Choosing moments to bound the energy of a complete bipartite graph of 2 and 5 sites in the Hubbard model

The seven sites have one orbital each, and the 10 bonds are 2–3, 1–3, 1–4, 1–5, 1–6, 1–7, 2–4, 2–5, 2–6 and 2–7. The Hamiltonian is H = −t Σ hᵢⱼ + U Σ nᵢ↑nᵢ↓, where hᵢⱼ = Σσ (c†ᵢσ cⱼσ + h.c.) hops along a bond. Here t = 1 and U = 12, so energies are in units of t.

E₀ is the lowest energy of this finite lattice model with four electrons. Which of 10 families of constraints raise a lower bound on it most cheaply?

Bounds are rounded outwards (lower ones down, upper ones up), and in the table of candidates, shares between 1.5% and 2% are rounded down. Unless stated otherwise, gaps and percentages come from the printed numbers.

The one-electron levels are ±3.162 and 0 (five times), so four free electrons leave an open shell, with two in the five orbitals at 0, at a total of −6.32. With the interaction, the best determinant found, which breaks spin symmetry with |n↑ − n↓| up to 0.72, gives E₀ ≤ −4.01575, and a Lanczos vector of spin 0 over 441 determinants gives E₀ ≤ −4.96015. Their difference, 0.94440, serves as the correlation energy.

A ground state makes the matrix ⟨A†B⟩ positive semidefinite for A, B in any list of operators, and has ⟨A†(Σnᵢ − 4)⟩ = 0, so the least ⟨H⟩ under these conditions is a lower bound. The first list has 1, cᵢσ, nᵢ, nᵢ↑nᵢ↓, cᵢ↑cᵢ↓, the spins Sᵢ and their adjoints. Averaging over spin rotations and the 240 permutations of the sites that preserve H leaves 23 unknown moments, and the bound is −6.32456, which up to rounding is no better than dropping the interaction.

At site 1 the equations of motion are
  [c₁↑, H] = −c₃↑ − c₄↑ − c₅↑ − c₆↑ − c₇↑ + 12n₁↓c₁↑,
  [n₁↓c₁↑, H] = 12n₁↓c₁↑ − (n₁↓c₃↑ − S⁻₁c₃↓ + c†₃↓c₁↑c₁↓) − (n₁↓c₄↑ − S⁻₁c₄↓ + c†₄↓c₁↑c₁↓) − (n₁↓c₅↑ − S⁻₁c₅↓ + c†₅↓c₁↑c₁↓) − (n₁↓c₆↑ − S⁻₁c₆↓ + c†₆↓c₁↑c₁↓) − (n₁↓c₇↑ − S⁻₁c₇↓ + c†₇↓c₁↑c₁↓).
They suggest some of these 10 candidates, each taken together with adjoints, spin-rotated images and i ↔ j:
- Hubbard operators: nᵢ↓cᵢ↑ on the 7 sites
- hops: Σσ c†ᵢσ cⱼσ on the 10 bonds
- triplet pairs: cᵢ↑cⱼ↑ on the 10 bonds
- spin-dressed electrons: Sᶻᵢcⱼ↑ + S⁻ᵢcⱼ↓ on the 10 bonds
- pair-dressed holes: c†ⱼ↓cᵢ↑cᵢ↓ on the 10 bonds
- spin-3/2 operators: S⁺ᵢcⱼ↓ on the 10 bonds
- assisted hops: Σσ (nᵢ,−σ − ½)c†ᵢσ cⱼσ on the 10 bonds
- distant spin dressings: Sᶻᵢcₖ↑ + S⁻ᵢcₖ↓ on the 11 pairs i, k two bonds apart
- distant charge dressings: nᵢcₖ↑ on the 11 pairs i, k two bonds apart
- three-site operators: the spin-½ parts of c†cc, one factor per site, on the 25 connected triples

Each round tries every candidate left. The table gives the share of the remaining gap that it closes, and in brackets the moments that it adds. Of those that close at least 2% and a third of the round's largest share, the best per added moment is kept. A row ends when its family is kept. We stop after six rounds. Figures for sets whose bounds aren't printed use unrounded values.

candidate | round 1 | round 2 | round 3 | round 4 | round 5 | round 6
Hubbard operators | 70% (7)
hops | 0% (12) | 0% (10) | 1.5% (10) | 60% (8)
triplet pairs | 0% (3) | 0% (3) | 0% (3) | 0% (3) | 0% (3) | 1% (1)
spin-dressed electrons | 0% (16) | 60% (17) | 72% (19) | 80% (23) | 51% (21)
pair-dressed holes | 17% (15) | 3% (17) | 1% (20) | 1% (26) | 5% (24) | 22% (20)
spin-3/2 operators | 0% (15) | 0% (13) | 0% (9) | 0% (9) | 0% (9) | 0% (0)
assisted hops | 1% (33) | 0% (28) | 2% (28) | 0% (26) | 3% (32) | 40% (24)
distant spin dressings | 0% (12) | 67% (10)
distant charge dressings | 0% (12) | 29% (10) | 73% (12)
three-site operators | 0% (70) | 27% (83) | 41% (89) | 80% (86) | 59% (78) | 86% (66)

round | added | moments | largest block | seconds for the kept set | E₀ ≥ | gap/correlation energy
1 | Hubbard operators | 30 | 6 | 0.04 | −5.36417 | 43%
2 | distant spin dressings | 40 | 12 | 0.08 | −5.09430 | 14%
3 | distant charge dressings | 52 | 18 | 0.09 | −4.99626 | 3.8%
4 | hops | 60 | 18 | 0.07 | −4.97472 | 1.5%
5 | spin-dressed electrons | 81 | 22 | 0.1 | −4.96728 | 0.75%
6 | assisted hops | 105 | 22 | 0.2 | −4.96446 | 0.46%

The distant spin dressings work together with the Hubbard operators: they raise the bound by under 0.001 in round 1, but by 0.26987 in round 2. Once the Hubbard operators are in, the gain from pair-dressed holes falls from 0.237 to 0.011. Leaving one family out of the final set multiplies its gap by 140 (Hubbard operators), 12 (distant spin dressings), 3.5 (distant charge dressings), 1.70 (hops), 3.3 (spin-dressed electrons) and 1.65 (assisted hops).

Here are some uncertified moments of the optima found, beside the symmetry-averaged trial state's. Spin correlations are left out where the energy needn't fix them yet.

moment | round 1 | round 2 | round 6 | trial state
⟨n₁⟩ | 0.539 | 0.475 | 0.466 | 0.466
⟨n₃⟩ | 0.584 | 0.610 | 0.613 | 0.614
⟨n₁↑n₁↓⟩ | 0.010 | 0.007 | 0.008 | 0.008
⟨n₃↑n₃↓⟩ | 0.004 | 0.004 | 0.003 | 0.003
⟨h₁₃⟩ | 0.586 | 0.548 | 0.535 | 0.534
⟨S₁·S₃⟩ | – | – | −0.040 | −0.040

The mean occupations per one-electron orbital, each rounded on its own, are:

level | round 1 | round 2 | round 6 | trial state
−3.162 | 1.855 | 1.732 | 1.701 | 1.699
0.000 | 0.428 | 0.453 | 0.458 | 0.458
3.162 | 0.003 | 0.001 | 0.011 | 0.011

With the multipliers checked in interval arithmetic, the families kept give −4.96446 ≤ E₀ ≤ −4.96015. For other values of U, here is the bracket with the first list and Hubbard operators, and the share of it that one more family closes.

U | −8 | −2 | 1 | 2 | 4 | 8 | 16
E₀ ≤ | −18.543 | −8.896 | −6.006 | −5.773 | −5.459 | −5.128 | −4.859
E₀ ≥ | −19.062 | −9.287 | −6.196 | −6.078 | −5.873 | −5.567 | −5.228
hops | 0% | 0% | 0% | 0% | 0% | 0% | 0%
triplet pairs | 0% | 0% | 0% | 0% | 0% | 0% | 0%
spin-dressed electrons | 10% | 7% | 62% | 64% | 64% | 63% | 57%
pair-dressed holes | 24% | 15% | 2% | 2% | 2% | 3% | 3%
spin-3/2 operators | 0% | 0% | 0% | 0% | 0% | 0% | 0%
assisted hops | 0% | 1% | 0% | 0% | 0% | 0% | 0%
distant spin dressings | 32% | 42% | 61% | 64% | 68% | 69% | 64%
distant charge dressings | 31% | 44% | 25% | 27% | 30% | 31% | 27%
three-site operators | 21% | 28% | 16% | 18% | 20% | 25% | 28%